The magnetization curve of the spin-½ Heisenberg triangular tube

Each cell n ∈ ℤ has spins aₙ, bₙ and cₙ of length ½ (ħ = 1), and

H = H₀ − h Sᶻ_total, with H₀ = Σₙ [aₙ·aₙ₊₁ + bₙ·bₙ₊₁ + cₙ·cₙ₊₁ + aₙ·bₙ + bₙ·cₙ + aₙ·cₙ].

Bound M, the ground state's Sᶻ per cell, for h ≥ 0.

Bounds on energies, M and h are rounded outwards (lower ones down, upper ones up). Widths come from the printed bounds.

Let e(h) be the ground-state energy per cell. At h = 2.7, the translates of

K = a₂·a₃ + b₁·b₂ + c₁·c₂ + a₂·b₂ + b₂·c₂ + a₂·c₂ − 1.9 aᶻ₂ − 0.8 aᶻ₃ − 0.8 bᶻ₁ − 1.9 bᶻ₂ − 0.8 cᶻ₁ − 1.9 cᶻ₂

add up to H. The lowest sectors of K begin at −2.853 for total Sᶻ = 0 (20 states), −3.006 for 1 (15), −2.989 for 2 (6) and −2.55 for 3 (1). So e(2.7) ≥ −3.006.

Below, L ≤ e comes in the same way from clusters of up to ten spins, with the best added operator that cancels between translates. These are separate certificates, which are not printed, and L(2.7) = −2.868 improves on the bound from K. A matrix-product state with ⟨H₀⟩ ≤ ε and magnetization m (both rounded safely) gives e ≤ U = ε − hm, rounded up. Reversing all spins shows that M ≥ 0 for h > 0. A ground state at h is a trial state at h′, so (h′ − h)M ≤ U(h) − L(h′), and the best h′ on each side gives the last column. A cluster certificate proves M = 1.5 for h > 3.501.

h | ε | m | U | L | proved M
0 | −1.702 | 0 | −1.702 | −1.843 | within ±0.25
0.3 | −1.6942 | 0.0499 | −1.7091 | −1.848 | 0 to 0.34
0.6 | −1.6525 | 0.1396 | −1.7362 | −1.868 | 0 to 0.44
0.9 | −1.5796 | 0.2366 | −1.7925 | −1.921 | 0 to 0.54
1.2 | −1.4714 | 0.3395 | −1.8788 | −2.009 | 0.03 to 0.63
1.5 | −1.3261 | 0.4472 | −1.9969 | −2.13 | 0.14 to 0.72
1.8 | −1.16 | 0.5478 | −2.146 | −2.277 | 0.25 to 0.81
2.1 | −0.9213 | 0.6699 | −2.328 | −2.444 | 0.35 to 0.90
2.4 | −0.6151 | 0.8058 | −2.549 | −2.636 | 0.46 to 1.03
2.7 | −0.2428 | 0.9517 | −2.8123 | −2.868 | 0.61 to 1.18
3 | 0.2024 | 1.1079 | −3.1213 | −3.167 | 0.84 to 1.30
3.3 | 0.7385 | 1.2779 | −3.4785 | −3.517 | 1.03 to 1.41
3.6 | 1.5 | 1.5 | −3.9 | −3.9 | 1.5

The trial magnetization rises at every step of this grid until it saturates.

At h = 1.8, the rows 0.9 and 2.7 give (−1.921 + 2.146)/0.9 ≤ M ≤ (−2.146 + 2.868)/0.9. That interval depends on the cluster (a run of sites in the order a₁, b₁, c₁, a₂, …) as follows.

best of up to three clusters of each length, by the sum of both L | L(0.9) | L(2.7) | M(1.8) | width, as a part of saturation | time
a₁…c₂ | −2.50001 | −2.95001 | 0 to 0.90 | 60% | 0.1 s
a₁…a₃ | −2.28 | −2.95001 | 0 to 0.90 | 60% | 0.2 s
a₁…b₃ | −2.111 | −2.907 | 0.03 to 0.85 | 55% | 0.5 s
b₁…a₄ | −1.951 | −2.883 | 0.21 to 0.82 | 41% | 2 s
first table (up to 10 spins) | −1.921 | −2.868 | 0.25 to 0.81 | 37% | 11 s

The rounded table can't prove an exactly flat plateau, but it limits how wide one can be. A state of magnetization M has ⟨H₀⟩ ≥ L + hM for every row of the first table. To be a ground state it must lie at or below every trial energy, which is possible only between the fields listed here for chosen values of M.

M | ⟨H₀⟩ ≥ | lowest h | highest h
0 | −1.843 | 0 | (−1.4714 + 1.843)/0.3395 ≤ 1.10
1/2 | −1.377 | (−1.377 + 1.5796)/(0.5 − 0.2366) ≥ 0.76 | (−0.6151 + 1.377)/(0.8058 − 0.5) ≤ 2.50
1 | −0.167 | (−0.167 + 0.6151)/(1 − 0.8058) ≥ 2.30 | (0.7385 + 0.167)/(1.2779 − 1) ≤ 3.26